Pairing of 15 active neutrons in the orbits above ¹⁰⁰Sn: quasi-spin bounds

Above a frozen core, the model keeps five levels (d5/2, g7/2, s1/2, d3/2, h11/2) at ε = 0, 0.2, 2.4, 2.6, 3 MeV, with room for 3, 4, 1, 2, 6 time-reversed pairs. Of the 15 neutrons, one in d5/2 stays unpaired (seniority 1), and its fixed energy 0 is left out. With p_j pairs in level j, and S₊ = Σ S_j₊ creating a pair in any state,
H = 0.4 p₂ + 4.8 p₃ + 5.2 p₄ + 6 p₅ − G S₊S₋, G = 0.3 MeV.
Bound the lowest energy E in this sector.

Bounds are rounded outwards (lower ones down, upper ones up), and the terms that go into them to the safe side. Gaps come from the printed numbers, unless stated otherwise.

Blocking leaves Ω = 2, 4, 1, 2, 6 places for 7 pairs. The levels are quasi-spins 1, 2, 1/2, 1, 3, with S_j₊S_j₋ = p_j(Ω_j − p_j + 1). The Fermi sea p = (2, 4, 1, 0, 0) gives E ≤ 6.4 − 0.3·(2·1 + 4·1 + 1·1) = 4.3. The total quasi-spin is ≤ 15/2, so its Casimir gives S₊S₋ ≤ 7·9 = 63 and E ≥ 6.4 − 0.3·63 = −12.5. The state φ that attains 63 fills each level to 7/15, and has energy (7/15)·52.8 − 18.9 ≤ 5.74.

Schur complement. The state φ draws 7 of 15 places without replacement, so its energy variance is (7·8/14)·[293.76/15 − (52.8/15)²] ≤ 28.775. Orthogonal to φ the quasi-spin is ≤ 13/2, so S₊S₋ ≤ 6·8 and H ≥ 6.4 − 0.3·48 = −8. The lower root of (5.74 − E)(−8 − E) = 28.775 gives E ≥ −9.85.

Pair vibrations (RPA). Close the lowest two levels, with six pairs and energy 1.6. Let b = S_j₋/√Ω_j above and S_j₊/√Ω_j below. Then b†b is at most the number of excitations and [b, b†] ≤ 1, so Bogoliubov's sum of squares for true bosons, if stable, still bounds H from below. Give the bosons the coupling 0.17, and bound the other 0.13 of G by the Casimir. The modes solve
2/z + 4/(z − 0.4) + 1/(4.8 − z) + 2/(5.2 − z) + 6/(6 − z) = 1/0.17.
At z = 3.26 the left side is at most 0.61350 + 1.39861 + 0.64936 + 1.03093 + 2.18979 < 1/0.17, so this chemical potential is stable, and the roots below that are ≤ 0.111 and 2.08. Their shifts from the closed levels give the zero-point energy, and the extra pair counts at the chemical potential, so E ≥ 1.6 + 3.26 − (0.111 − 0) − (2.08 − 0.4) − 0.13·63 ≥ −5.13.

Barta. No off-diagonal element of H is positive, so E is at least the least local energy Hψ/ψ of any ψ > 0. With the amplitude Π x_j^p_j on each placement of the 7 pairs, Hψ/ψ = Σ 2ε_j p_j − G[7 + (Σ p_j/x_j)(Σ (Ω_j − p_j) x_j)]. For x = 1, 1, 0.45, 0.39, 0.34, the five lowest of the 84 fillings p and the highest are
(2, 4, 0, 1, 0): 6.8 − 0.3·(7 + 8.5642·2.88) ≥ −2.70
(2, 4, 1, 0, 0): 6.4 − 0.3·(7 + 8.223·2.82) ≥ −2.66
(0, 0, 0, 1, 6): 41.2 − 0.3·(7 + 20.212·6.84) ≥ −2.38
(2, 4, 0, 0, 1): 7.6 − 0.3·(7 + 8.9412·2.93) ≥ −2.36
(0, 0, 0, 2, 5): 40.4 − 0.3·(7 + 19.835·6.79) ≥ −2.11
(0, 3, 1, 0, 3): 24 − 0.3·(7 + 14.046·4.8) ≥ 1.67
So E ≥ −2.70.

Two-level pieces. Write H as a sum of four pieces, each with one step of the spectrum and a share of G, so that E is at least the sum of their minima. With q pairs above level k, a piece is tridiagonal in q, for two quasi-spins that Perron–Frobenius makes maximal.
k | piece | quasi-spins | q | lowest ≥
1 | 0.4 q − 0.003 S₊S₋ | 1, 13/2 | 5 to 7 | 1.856
2 | 4.4 q − 0.234 S₊S₋ | 3, 9/2 | 1 to 7 | −1.560
3 | 0.4 q − 0.024 S₊S₋ | 7/2, 4 | 0 to 7 | −0.468
4 | 0.8 q − 0.039 S₊S₋ | 9/2, 3 | 0 to 6 | −1.191
Piece 1 has diagonal (1.859, 2.25, 2.653) and off-diagonal −0.003·(√96, √98). Shifted by −1.856, its pivots are 0.00300, 0.106, 0.79 > 0.
Piece 2 has diagonal (0.89, 2.716, 5.478, 9.176, 13.81, 19.38, 25.886) and off-diagonal −0.234·(√96, √210, √288, √300, √240, √126). Shifted by 1.560, its pivots are 2.45, 2.13, 1.64, 1.12, 0.760, 3.64, 26 > 0.
Piece 4 has diagonal (−0.819, −0.37, 0.235, 0.996, 1.913, 2.986, 4.215) and off-diagonal −0.039·(√126, √240, √300, √288, √210, √96). Shifted by 1.191, its pivots are 0.372, 0.306, 0.232, 0.223, 1.14, 3.90, 5.4 > 0.
Summing all four, E ≥ −1.37.

The projected BCS state (S₁₊ + 0.93 S₂₊ + 0.3 S₃₊ + 0.27 S₄₊ + 0.23 S₅₊)⁷|blocked⟩/7! has a squared norm of about 1.03, the t⁷ coefficient of (1 + t)² (1 + 0.8649 t)⁴ (1 + 0.09 t) (1 + 0.0729 t)² (1 + 0.0529 t)⁶. It has ⟨p⟩ ≈ 1.71, 3.34, 0.296, 0.501, 1.15 and, from unrounded values, Σ 2ε_j⟨p_j⟩ ≤ 12.2505 and ⟨S₊S₋⟩ ≥ 42.846, so E ≤ 12.2505 − 0.3·42.846 ≤ −0.603. Barta's least and greatest local energies Hψ/ψ for a converged ψ > 0 (84 components, 20 ms) give −0.635 ≤ E ≤ −0.634, with ⟨p⟩ ≈ 1.71, 3.35, 0.301, 0.512, 1.13. That upper bound is a gain of 4.934 MeV on the sea, of which this projected state misses 0.63%.

The column G = 0.3 gives the gap from each lower bound above to −0.634, as a share of that gain. The other two use their own gains, and retuned, unrounded bounds.
method | G = 0.075 | G = 0.3 | G = 1.2 | time
Casimir | 2079% | 240% | 33% | <1 ms
Schur | 2296% | 187% | 7.7% | <1 ms
bosons | 14% | 91% | 18% | 0.1 s
Barta | 197% | 42% | 1.9% | 30 ms
two-level pieces | 231% | 15% | 0.49% | 80 ms